24 + 7 unequal charges on the sphere S² with the Riesz repulsion 1/r²

31 classical particles lie on the unit sphere in ℝ³: 24 of kind A with charge q = 1 and 7 of kind B with charge q = 2. A pair at chord distance r has the energy qq′ times 1/r². Enclose the lowest total energy E₀.

Bounds are rounded outwards (lower ones down, upper ones up). Unless stated otherwise, gaps come from the printed bounds.

With t = x·y = 1 − r²/2, two unit charges have f(t) = 1/(2 − 2t). The zonal polynomials of S² are P₁ = t, P₂ = (3t² − 1)/2, P₃ = (5t³ − 3t)/2, P₄ = (35t⁴ − 30t² + 3)/8, … By the addition theorem, Σ_ij z_i z_j P_k(t_ij) ≥ 0 for any weights z.

First take z = q. Then any h = Σ c_k P_k ≤ f with c₁, c₂, … ≥ 0 gives E₀ ≥ [1444c₀ − 52h(1)]/2, as Σq = 38 and Σq² = 52. That is the Delsarte–Yudin problem for M = 361/13 ≈ 27.769 equal particles. If their low multipoles vanished, a particle's partners would have Σ t^j = M⟨t^j⟩ − 1, with the uniform average ⟨t^j⟩, that is −1, 8.2564, −1, 4.5538, −1, 2.967, … The best h of degree m touches f at the nodes t of their Gauss or Radau rule, with weights w, and proves 26 Σ w f. The table skips some m, and uses the unrounded t and w.
m | t (w) | f(t) | lower bound
1 | −0.037 (26.77) | 0.4820 | 335
2 | −1 (6.66), 0.282 (20.11) | 0.2500, 0.6960 | 407
3 | −0.596 (13.27), 0.512 (13.5) | 0.3132, 1.025 | 467.7
4 | −1 (2.93), −0.325 (13.54), 0.615 (10.3) | 0.2500, 0.3773, 1.299 | 499.5
5 | −0.788 (7.25), −0.059 (11.67), 0.688 (7.85) | 0.2796, 0.4722, 1.600 | 522.6
8 | −1 (0.82), −0.788 (4.84), −0.331 (7.56), 0.244 (7.96), 0.748 (5.6) | 0.2500, 0.2796, 0.3756, 0.6613, 1.983 | 539.90

A single h touches f at the same t for all pairs, whatever their charges. Instead give pairs of the kinds a and b their own h_ab = c_ab + Σ G_k[a, b] P_k ≤ f. If the matrices G_k are positive semidefinite, each multipole term T_k = ½ Σ_ij q_i q_j G_k[a_i, a_j] P_k(t_ij) is nonnegative, and E is a constant plus Σ_pairs qq′(f − h_ab) + Σ T_k. A certificate of degree 4, checked in interval arithmetic, is
h_AA = 0.8284 + 1.185 P₁ + 0.96 P₂ + 0.628 P₃ + 0.274 P₄
h_AB = 0.8173 + 1.109 P₁ + 0.856 P₂ + 0.515 P₃ + 0.2 P₄
h_BB = 0.8009 + 1.038 P₁ + 0.764 P₂ + 0.423 P₃ + 0.146 P₄
The G_k pass an exact positivity test, with determinants 0.00015, 0.00070, 0.00042, 4.0×10⁻⁶. The constant is qq′c_ab for each pair, less ½q² Σ_k G_k[a, a] for each particle:
E₀ ≥ 276 × 0.8284 + 336 × 0.8173 + 84 × 0.8009 − 12 × 3.047 − 14 × 2.371 = 500.7688.

Semidefinite programs give the best certificates. The middle columns are the dual optimum's nearest shell with at least 0.05 partners, as t (partners), and are uncertified.
degree | A around A | A around B | B around B | lower bound | seconds
1 | −0.018 (23) | −0.045 (24) | −0.073 (6) | 335 | 0.05
2 | 0.308 (16.82) | 0.271 (18.88) | 0.232 (4.06) | 407 | 0.08
4 | 0.65 (9.32) | 0.6 (8.21) | 0.544 (3.02) | 501.1 | 0.1
7 | 0.794 (4.43) | 0.722 (5.76) | 0.632 (1.38) | 544.59 | 0.3
10 | 0.802 (3.56) | 0.74 (6.53) | 0.185 (3.47) | 547.63 | 0.5
16 | 0.804 (3.47) | 0.741 (6.5) | 0.201 (3.05) | 547.87 | 1.0
24 | 0.804 (3.47) | 0.741 (6.49) | 0.216 (2.51) | 547.88 | 1.7

The best of 800 numerical descents (point group Cs) has its nearest pairs in these ranges (up to four in a row).
pairs | t (partners) | energy of all such pairs
A around A | 0.84 to 0.73 (4.5), 0.57 to 0.08 (7.25), 0.02 to −0.48 (6.58), −0.59 to −0.99 (4.67) | 255.60
A around B | 0.77 to 0.71 (3.43), 0.36 to 0.15 (5.14), 0.07 to 0.04 (0.86), −0.03 to −0.65 (8.57) | 217.60
B around B | 0.69 to 0.64 (2.57), 0.31 (0.29), 0.2 to 0.16 (1.14), −0.14 to −0.17 (1.14) | 76.06
So 547.88 ≤ E₀ ≤ 549.26. Relative to the upper bound, the gap is 1.7% with a single h of degree 8, and with matrices 39% at degree 1, 26% at 2, 8.8% at 4, 0.85% at 7, 0.30% at 10, 0.25% at 16 and 0.25% at 24.

From unrounded values, the last gap comes from f − h on AA pairs (29%), f − h on BB pairs (20%), T₁ (10%), f − h on AB pairs (5%) and other terms, each no larger (36% in all). In the degree-24 certificate, the top eigenvectors of G₁, G₂, …, times the charges, weight a B 1.77, 1.65, 1.51, 1.34, 1.15, 0.91, 0.6, 0.16 times as much as an A, against the charge ratio 2.